Seven quantum particles joined as a network of 12 bonds: bounds from springs

Seven distinguishable particles of mass 1, except that number 7 has mass 2, move in the two-dimensional continuum at zero total momentum. They are bonded along 12, 13, 15, 16, 24, 27, 34, 37, 45, 46, 57, 67, and H = Σpᵢ²/2mᵢ + Σ_bonds v(r), with ħ = 1. Bound the ground-state energy E for v = −1/√r and v = r³.

Bounds are rounded outwards (lower ones down, upper ones up), and the constants in their formulas in the safe direction. Percentages come from the printed numbers.

If the kinetic energy is at least Σap², with each p conjugate to its bond, then E is at least the sum of the lowest levels e(a) of ap² + v. The naive split divides each particle's 1/2m equally among its bonds. Any springs kr²/2 on the bonds give a split that wastes nothing: if their ground state has ⟨r²⟩ = D on a bond, then a = kD²/2 and p = Σₗ⟨rₗ·r⟩pₗ/⟨r²⟩ (optimized Hall–Post). In the tables D, a and e are rounded down in turn, and sums count each bond of a row. For k = 1 the normal modes' z = ω² solve (z − 3)³(z − 4)(z² − 9z + 16) = 0, and are 2.44, 3, 3, 3, 4, 6.56, so Σω = ΣD ≈ 11.32.
bonds | naive a | D | a
12, 13, 15, 16, 24, 34, 45, 46 | 1/8 + 1/6 = 7/24 | 0.986182 | 0.486277
27, 37, 57, 67 | 1/6 + 1/16 = 11/48 | 0.857450 | 0.367610

For v = −1/√r, scaling gives e(a) ≥ −0.645655/a^(1/3). The best springs obey k ∝ 1/D^(5/4), solved by iteration (0.06 s) and rounded.
bond | naive e | e at k = 1 | tuned k | D | a | e
12 (×8) | −0.9736 | −0.8211 | 0.77 | 1.1004 | 0.4661 | −0.8328
27 (×4) | −1.0551 | −0.9014 | 1 | 0.8959 | 0.4013 | −0.8754
Summing over bonds gives E ≥ −12.0092 (naive), −10.1744 (k = 1) and −10.1640 (tuned k). Parabolas α + 0.229 kr²/2 that touch v lie above it, so envelope theory gives Σα + Σω ≤ −12.3954 + 10.3625 × √0.229, and E ≤ −7.4365. A Gaussian with variances sD has ⟨H⟩ ≤ 2.5907/s − 12.285/s^(1/4), so E ≤ −9.7514 at s = 0.797. Write it as exp(−ρ²/4s). Any function of this hyperradius ρ sees at most −0.86357∇² − 22.252/√ρ in 12 dimensions, the operator that reproduces those terms, so E ≤ −9.8308.
Thus −10.1640 ≤ E ≤ −9.8308. Relative to the best upper bound, the three splits fall short by 22%, 3.5% and 3.4%, and the envelope misses by 24%. Tuning the springs closes 3% of the gap left at k = 1.

For v = r³, scaling gives e(a) ≥ 2.18746 a^(3/5). The best springs obey k ∝ √D, solved by iteration (0.06 s) and rounded.
bond | naive e | e at k = 1 | tuned k | D | a | e
12 (×8) | 1.044 | 1.41928 | 1 | 0.990687 | 0.490730 | 1.42707
27 (×4) | 0.903 | 1.19997 | 0.94 | 0.874954 | 0.359805 | 1.18462
Summing over bonds gives E ≥ 11.964 (naive), 16.15412 (k = 1) and 16.15504 (tuned k). Parabolas α + 2.4 kr²/2 that touch v lie below it, so envelope theory gives Σα + Σω ≥ −2.899 + 11.215 × √2.4, and E ≥ 14.475. A Gaussian with variances sD has ⟨H⟩ ≤ 2.8039/s + 41.970 s^(3/2), so E ≤ 16.223 at s = 0.288. Functions of its hyperradius see at most −0.93464∇² + 0.95158 ρ³ in 12 dimensions, so E ≤ 16.204.
Thus 16.15504 ≤ E ≤ 16.204. Relative to the best upper bound, the three splits fall short by 26%, 0.31% and 0.30%, and the envelope misses by 11%. Tuning the springs closes 2% of the gap left at k = 1.